Low levels of a power-law potential, bounded by tangent power laws

In the continuum in three dimensions, H = −∇² + V(r) (ħ = 1, mass ½), with V(r) = r^(5/4). A level (n,ℓ) has n radial nodes and angular momentum ℓ. Bound (0,0), (0,1), (1,0), (0,3), (2,0), (1,2), (2,1), (1,3) and (3,0), with errors relative to each level's kinetic energy.

Bounds are rounded outwards (lower ones down, upper ones up). Errors and gaps come from the printed numbers.

Here V′ = 1.25r^(1/4) is positive, and V″ = 0.3125/r^(3/4). If V is a convex function of h(r), each tangent c + a h lies below V and bounds every level from below, by min–max. Concavity gives upper bounds. Any contact radius t is valid. The tables round the best t, and give the tangent's a and c, the level in the potential a h, and the bound that results. Errors are measured from the middle of the node count's intervals, in the last table.

For h = −1/r, rV″ + 2V′ = 2.8125r^(1/4) is positive, so V is convex in h. Then a = 1.25t^(9/4) and c = 2.25t^(5/4). The Coulomb levels give E ≥ c − 0.25a²/N², with N = n + ℓ + 1. This is best where t³V′ = 1.25t^(13/4) equals 2N².
level | N | t | a | c | level of a h | lower | error
(0,0) | 1 | 1.16 | 1.7456 | 2.7087 | −0.7618 | 1.946 | 60%
(0,1) | 2 | 1.77 | 4.517 | 4.594 | −1.275 | 3.31 | 35%
(1,0) | 2 | 1.77 | 4.517 | 4.594 | −1.275 | 3.31 | 83%
(0,3) | 4 | 2.7 | 11.68 | 7.787 | −2.132 | 5.65 | 19%
(2,0) | 3 | 2.3 | 8.143 | 6.373 | −1.842 | 4.53 | 88%
(1,2) | 4 | 2.7 | 11.68 | 7.787 | −2.132 | 5.65 | 49%
(2,1) | 4 | 2.7 | 11.68 | 7.787 | −2.132 | 5.65 | 72%
(1,3) | 5 | 3.1 | 15.94 | 9.255 | −2.541 | 6.71 | 41%
(3,0) | 4 | 2.7 | 11.68 | 7.787 | −2.132 | 5.65 | 91%

For h = r², rV″ − V′ = −0.9375r^(1/4) is negative, so V is concave in h. Then a = 0.625/t^(3/4) and c = 0.375t^(5/4). The oscillator gives E ≤ c + M√a, with M = 4n + 2ℓ + 3. This is best where t³V′ = 1.25t^(13/4) equals 0.5M².
level | M | t | a | c | level of a h | upper | error
(0,0) | 3 | 1.48 | 0.46578 | 0.6122 | 2.0474 | 2.660 | 13%
(0,1) | 5 | 2 | 0.3716 | 0.892 | 3.048 | 3.94 | 7.8%
(1,0) | 7 | 2.5 | 0.3144 | 1.179 | 3.925 | 5.11 | 14%
(0,3) | 9 | 2.9 | 0.2812 | 1.419 | 4.773 | 6.20 | 4.7%
(2,0) | 11 | 3.3 | 0.2553 | 1.668 | 5.558 | 7.23 | 14%
(1,2) | 11 | 3.3 | 0.2553 | 1.668 | 5.558 | 7.23 | 10%
(2,1) | 13 | 3.7 | 0.23428 | 1.924 | 6.292 | 8.22 | 13%
(1,3) | 13 | 3.7 | 0.23428 | 1.924 | 6.292 | 8.22 | 8.6%
(3,0) | 15 | 4 | 0.22097 | 2.121 | 7.051 | 9.18 | 14%

For h = r, V″ = 0.3125/r^(3/4) is positive, so V is convex in h. Then a = 1.25t^(1/4) and c = −0.25t^(5/4). By scaling, E ≥ c + ε a^(2/3), where ε is a node-count bound for −∇² + r.
level | ε | t | a | c | level of a h | lower | error
(0,0) | 2.3381 | 1.41 | 1.3621 | −0.3841 | 2.8730 | 2.488 | 4.9%
(0,1) | 3.3612 | 1.97 | 1.480903 | −0.5835 | 4.3670 | 3.783 | 2.9%
(1,0) | 4.0879 | 2.4 | 1.556 | −0.747 | 5.489 | 4.74 | 5.7%
(0,3) | 5.0509 | 2.9 | 1.631209 | −0.94610 | 6.99909 | 6.052 | 1.6%
(2,0) | 5.5205 | 3.1 | 1.6586 | −1.028 | 7.735 | 6.70 | 5.9%
(1,2) | 5.6297 | 3.2 | 1.6719 | −1.070 | 7.930 | 6.86 | 3.8%
(2,1) | 6.2076 | 3.5 | 1.7097 | −1.197 | 8.876 | 7.67 | 5.4%
(1,3) | 6.3321 | 3.5 | 1.70973 | −1.1968 | 9.0538 | 7.857 | 3.2%
(3,0) | 6.7867 | 3.8 | 1.7452 | −1.326 | 9.838 | 8.51 | 5.7%

For h = r^(3/2), rV″ − V′/2 = −0.3125r^(1/4) is negative, so V is concave in h. Then a = 5/(6t^(1/4)) and c = t^(5/4)/6. By scaling, E ≤ c + ε a^(4/7), where ε is a node-count bound for −∇² + r^(3/2).
level | ε | t | a | c | level of a h | upper | error
(0,0) | 2.7081 | 1.45 | 0.75941 | 0.2652 | 2.3140 | 2.580 | 4.6%
(0,1) | 4.2509 | 2 | 0.70075 | 0.3964 | 3.4692 | 3.866 | 2.7%
(1,0) | 5.5857 | 2.4 | 0.669524 | 0.4979 | 4.4414 | 4.940 | 5.1%
(0,3) | 7.1001 | 2.9 | 0.63859 | 0.6307 | 5.4949 | 6.126 | 1.5%
(2,0) | 8.2269 | 3.2 | 0.6231 | 0.713 | 6.278 | 7.00 | 5.4%
(1,2) | 8.3108 | 3.2 | 0.62306 | 0.7133 | 6.3421 | 7.056 | 3.5%
(2,1) | 9.521 | 3.6 | 0.60498 | 0.8265 | 7.1444 | 7.98 | 4.9%
(1,3) | 9.6237 | 3.6 | 0.60498 | 0.8265 | 7.2214 | 8.048 | 3.0%
(3,0) | 10.732 | 3.9 | 0.5930 | 0.913 | 7.962 | 8.88 | 5.3%

A validated node count gives the true levels. They are shown with the gap between the best bounds above and the uncertified kinetic energy and mean radius:
level | E between | envelope gap | ⟨T⟩ | ⟨r⟩
(0,0) | 2.5354 and 2.5355 | 9.4% | 0.975 | 1.39
(0,1) | 3.8256 and 3.8257 | 5.6% | 1.47 | 1.96
(1,0) | 4.8452 and 4.8453 | 11% | 1.86 | 2.33
(0,3) | 6.0902 and 6.0903 | 3.2% | 2.34 | 2.86
(2,0) | 6.856 and 6.857 | 11% | 2.64 | 3.07
(1,2) | 6.9611 and 6.9612 | 7.3% | 2.68 | 3.14
(2,1) | 7.831 and 7.832 | 10% | 3.01 | 3.43
(1,3) | 7.9555 and 7.9556 | 6.2% | 3.06 | 3.51
(3,0) | 8.702 and 8.703 | 11% | 3.35 | 3.72

Of the eight steps between these levels in order of energy, the envelopes prove (0,0) < (0,1), (0,1) < (1,0), (1,0) < (0,3), (0,3) < (2,0), (1,2) < (2,1) and (1,3) < (3,0). Convexity in −1/r itself (Baumgartner–Grosse–Martin) puts (1,0) above (0,1), (1,2) above (0,3), (2,1) above (1,2) and (3,0) above (2,1), in fact by 1.0, 0.87, 0.87 and 0.87. Concavity in r² puts (2,0) below (1,2) and (2,1) below (1,3), in fact by 0.10 and 0.12.